N-representability conditions beyond T1 and T2: 4 electrons in 6 orbitals of TiH(CH₂)⁺

TiH(CH₂)⁺, bent to 120°. Bond lengths in Å: Ti–H2 1.73; Ti–C 1.87. We keep 4 electrons in 6 delocalized RHF/def2-SVP orbitals, named by their main parts, and freeze the other 26. Filled in the mean field: 1 = σ(Ti–H2) + π(Ti–C), 2 = σ(Ti–H2) − π(Ti–C). Empty: 3 = sd(Ti), 4 = d(Ti), 5 = π*(Ti–C), 6 = σ*(Ti–H2).

H = Σ h_pq E_pq + ½ Σ (pq|rs)(E_pq E_rs − δ_qr E_ps), where E_pq = a_p†a_q + b_p†b_q, and a and b annihilate up and down electrons. Our bounds are for this finite model, defined by these rounded integrals, with h_pq = h_qp, (pq|rs) = (qp|rs) = (rs|pq) and all others zero. Repulsion integrals under 15 were replaced by their mean field. All energies are in millihartree.
h11 = −1743, h22 = −1568, h33 = −1534, h44 = −1743, h55 = −1221, h66 = −1275, h12 = −7, h13 = 64, h15 = −118, h16 = −11, h23 = 76, h25 = 146, h26 = 64, h35 = −30, h36 = 238, h56 = 8
(11|11) = 457, (11|22) = 371, (11|33) = 346, (11|44) = 422, (11|55) = 281, (11|66) = 375, (22|22) = 366, (22|33) = 339, (22|44) = 406, (22|55) = 339, (22|66) = 342, (33|33) = 417, (33|44) = 478, (33|55) = 298, (33|66) = 351, (44|44) = 636, (44|55) = 345, (44|66) = 418, (55|55) = 465, (55|66) = 309, (66|66) = 365
(12|12) = 91, (14|14) = 16, (15|15) = 34, (16|16) = 61, (25|25) = 86, (26|26) = 31, (34|34) = 15, (36|36) = 58, (56|56) = 17
(11|12) = 34, (11|13) = −31, (11|15) = 48, (11|16) = −18, (11|23) = −27, (11|25) = −64, (11|26) = −53, (11|36) = −59, (22|12) = −27, (22|13) = −16, (22|15) = 35, (22|23) = −22, (22|25) = −35, (22|26) = −16, (22|35) = 24, (22|36) = −60, (22|56) = 16, (33|12) = −54, (33|15) = 58, (33|16) = 50, (33|23) = −32, (33|25) = −70, (33|35) = 22, (33|36) = −97, (44|12) = −78, (44|13) = −22, (44|15) = 87, (44|16) = 74, (44|23) = −44, (44|25) = −103, (44|35) = 29, (44|36) = −135, (55|12) = −79, (55|16) = 22, (55|25) = 55, (55|26) = 24, (55|35) = 33, (55|36) = −47, (55|56) = 39, (66|12) = −17, (66|13) = −25, (66|15) = 39, (66|23) = −25, (66|25) = −44, (66|26) = −26, (66|35) = 17, (66|36) = −70
(12|15) = −17, (12|16) = −59, (12|26) = −29, (12|36) = 35, (15|16) = 22, (15|25) = −49, (15|36) = −30, (16|25) = −20, (16|26) = 18, (16|36) = −35, (23|25) = 17, (25|26) = 18, (25|36) = 33, (25|56) = 20

We want a narrow window on the energy E of the lowest singlet. What should we reach for if even the three-index conditions T1 and T2 aren't enough? The variational 2-RDM (two-electron reduced density matrix) lower bound, or bootstrap, is a semidefinite program. Its unknowns are the one- and two-body moments (expectation values), and it minimizes ⟨H⟩ under conditions that the true state meets. The moments that it finds, the minimizer, need not be those of any state. They can be taken real, and averaged over spin rotations and the changes of orbitals' signs that leave H unchanged. We start with the sum rules ⟨N⟩ = 4, ⟨E_pq N⟩ = 4⟨E_pq⟩ and ⟨S²⟩ = 0, and with ⟨O†O⟩ ≥ 0 for every O that removes two electrons (the P condition), adds two (Q) or moves one (G). Once we have added the three-index conditions, we set a target for the gap. At each step we try several further conditions, and keep the cheapest that meets the target, or else the cheapest that gains at least three quarters as much as the best.

For orbital 1, say, n1 = E11, q1 = n1 − 1, S1 is its spin, and s1 projects on single occupation. A configuration lists the number of electrons in each orbital. The upper bound comes from a trial state, here the lowest singlet eigenvector, at −4544.286. Its main configurations, with their weights rounded down, are 210100 70.2%, 200110 11.8%, 120100 10.2%, 110110 4.8%, 201100 1.0%, 110101 0.33%. Numbers are computed in floating point unless they are called proved. Proved bounds are rounded outwards. Unproved energies and gains can be off by 1 in their last digit, as we round them so that they add up. Working uses the printed numbers, an expectation value given without working uses the unrounded moments, and a 0 may be a small number rounded.

P, Q and G give −4551.379, which leaves a gap of 7.093. We show a few of the moments, rounded, in units of 10⁻⁴. We mostly pick ones that differ a lot from the trial state's.
moment | meaning | trial state | minimizer
n3 | electrons in sd(Ti) | 147 | 1650
q2 | excess electrons in orbital 2 | −288 | 1892
q4 | excess electrons in d(Ti) | 0 | −3833
s4 | d(Ti) singly occupied | 10000 | 6064
S2·S4 | spin correlation of orbital 2 and d(Ti) | −5442 | −3492
E52² | a pair from orbital 2 to π*(Ti–C) | 147 | −824
E51E52 | electrons from orbital 1 to π*(Ti–C) and from orbital 2 to π*(Ti–C) | 141 | 873
Against the trial state, the minimizer changes the terms of H that move no electrons by +7.83. Among the others, it saves most on moving a pair from orbital 2 to π*(Ti–C) (−8.35), then two electrons from orbitals 1 and 2 to π*(Ti–C) (−7.17), then an electron from sd(Ti) to σ*(Ti–H2) (−4.37).

Erdahl's T1 condition is ⟨O†O + OO†⟩ ≥ 0 for any sum O of products of three annihilators. The three-body terms cancel. T2 is like T1, but for products of a creator followed by two annihilators. The negative eigenvalues of the whole T1 matrix, over spin orbitals, add up to −1281 in those units, with most weight on products of the orbitals 125 (16%), 225 (9%), 115 (9%) and 135 (8%). Those of T2 add up to −8846, led by 1†13 (4%), 5†24 (4%), 2†15 (3%) and 2†13 (3%).

T2′ extends T2 by letting each of its two squares add its own single annihilators, on any of the same orbitals, to O.
Adding all of T1, which costs 2695, leaves 4.678. Adding all of T2′ as well, which costs 30201, leaves 0.313.

Step 1. Together they give −4544.599, which leaves a gap of 0.313. We set a target of 0.015.
moment | meaning | trial state | minimizer
q2 | excess electrons in orbital 2 | −288 | −8
q4 | excess electrons in d(Ti) | 0 | −509
s4 | d(Ti) singly occupied | 10000 | 9488
E63 | an electron from sd(Ti) to σ*(Ti–H2) | 30 | −25
E52² | a pair from orbital 2 to π*(Ti–C) | 147 | 42
Against the trial state, the minimizer changes the terms of H that move no electrons by +0.69. Among the others, it saves most on moving a pair from orbital 2 to π*(Ti–C) (−0.90), then an electron from sd(Ti) to σ*(Ti–H2) (−0.89), then two electrons from orbitals 1 and 2 to π*(Ti–C) (−0.61).

We can ask that a few orbitals have a positive reduced density matrix, with only the electron numbers and spins that the other orbitals can complete. Its higher moments are new unknowns, shared with any other condition on those orbitals.
A condition's cost is its number of Lagrange multipliers: one for an equation or inequality, and r(r + 1)/2 for each spin block with r rows, which makes 2034 for P, Q and G. Its least eigenvalue is that of its matrix at the current minimizer, in the moments' units, with a row for each distinct product of operators. Its gain is the rise in the bound when we add it and solve again. A density matrix has a row for each allowed state. Higher moments are chosen to make the least eigenvalue as large as possible, even where kept conditions share them.
To search for good orbitals for a type and size of condition, we find its least eigenvalue on up to 20 sets, and try those where it is lowest.
condition | cost | least eigenvalue | gain
density matrix of {1,2,4} | 91 | −0.09 | 0.000
density matrix of {1,2,3,5} | 507 | −0.69 | 0.116
density matrix of {1,2,5,6} | 507 | −0.26 | 0.054
density matrix of {2,3,5,6} | 507 | −0.29 | 0.035
density matrices of all triples | 1820 | −0.09 | 0.000
We keep the density matrix of {1,2,3,5}, and the gap falls to 0.197.

Step 2. The unit is now 10⁻⁵.
moment | meaning | trial state | minimizer
q2 | excess electrons in orbital 2 | −2885 | −886
q4 | excess electrons in d(Ti) | 0 | −3445
s4 | d(Ti) singly occupied | 100000 | 96536
E63 | an electron from sd(Ti) to σ*(Ti–H2) | 303 | −20
E52² | a pair from orbital 2 to π*(Ti–C) | 1467 | 678

The Brillouin conditions are ⟨[H, E_pq]⟩ = 0, which holds in any eigenstate.
condition | cost | least eigenvalue | gain
Brillouin conditions | 15 | – | 0.000
density matrix of {1,2,4} | 91 | −0.76 | 0.001
density matrix of {1,2,3,6} | 507 | −1.2 | 0.058
density matrix of {1,2,5,6} | 507 | −2.0 | 0.089
density matrix of {2,3,5,6} | 507 | −1.8 | 0.063
The last addition has raised the gain of the density matrix of {1,2,5,6} from 0.054 to 0.089. We keep the density matrix of {1,2,5,6}, and the gap falls to 0.108.

Step 3.
moment | meaning | trial state | minimizer
q4 | excess electrons in d(Ti) | 0 | −2358
s4 | d(Ti) singly occupied | 100000 | 97634
S2·S3 | spin correlation of orbital 2 and sd(Ti) | −62 | −561
E63 | an electron from sd(Ti) to σ*(Ti–H2) | 303 | 39
E52² | a pair from orbital 2 to π*(Ti–C) | 1467 | 974

condition | cost | least eigenvalue | gain
density matrix of {1,2,4} | 91 | −0.80 | 0.001
density matrix of {1,2,3,6} | 507 | −0.97 | 0.077
density matrix of {1,2,4,6} | 507 | −0.67 | 0.012
density matrix of {2,3,5,6} | 507 | −0.60 | 0.054
The last addition has raised the gain of the density matrix of {1,2,3,6} from 0.058 to 0.077. We keep the density matrix of {1,2,3,6}, and the gap falls to 0.031.

Step 4.
moment | meaning | trial state | minimizer
q4 | excess electrons in d(Ti) | 0 | −793
s4 | d(Ti) singly occupied | 100000 | 99205
S2·S3 | spin correlation of orbital 2 and sd(Ti) | −62 | −229
E63 | an electron from sd(Ti) to σ*(Ti–H2) | 303 | 212
E52² | a pair from orbital 2 to π*(Ti–C) | 1467 | 1303
Against the trial state, the minimizer changes the terms of H that move no electrons by +0.085. Among the others, it saves most on moving a pair from orbital 2 to π*(Ti–C) (−0.142), then an electron from sd(Ti) to σ*(Ti–H2) (−0.136), then two electrons from orbitals 1 and 2 to π*(Ti–C) (−0.069).

condition | cost | least eigenvalue | gain
density matrix of {1,2,4} | 91 | −0.37 | 0.001
density matrix of {1,2,3,4} | 507 | −0.24 | 0.002
density matrix of {1,2,4,6} | 507 | −0.23 | 0.001
density matrix of {1,3,4,5} | 507 | −0.25 | 0.003
density matrix of {2,3,5,6} | 507 | −0.07 | 0.024
We keep the density matrix of {2,3,5,6}, and the gap falls to 0.007.

These four additions cost 2028, and meet the target. Leaving out each addition in turn would lose 0.087, 0.071, 0.047 and 0.024. With our additions but without T2′, the gap would be 0.294.

For the conditions that we kept, the Lagrange multipliers write H as a constant plus terms with nonnegative expectation values (a sum-of-squares certificate, too long to print). Rounding them and the trial state, checking in exact arithmetic and rounding the result outwards proves −4544.294 ≤ E ≤ −4544.286.
Evaluating the certificate in the trial state shows where the remaining gap is, rounded so as to add up: 0.001 in P, 0.005 in all of T2′ and 0.001 in the density matrix of {1,2,5,6}. The other conditions have under 0.001 each.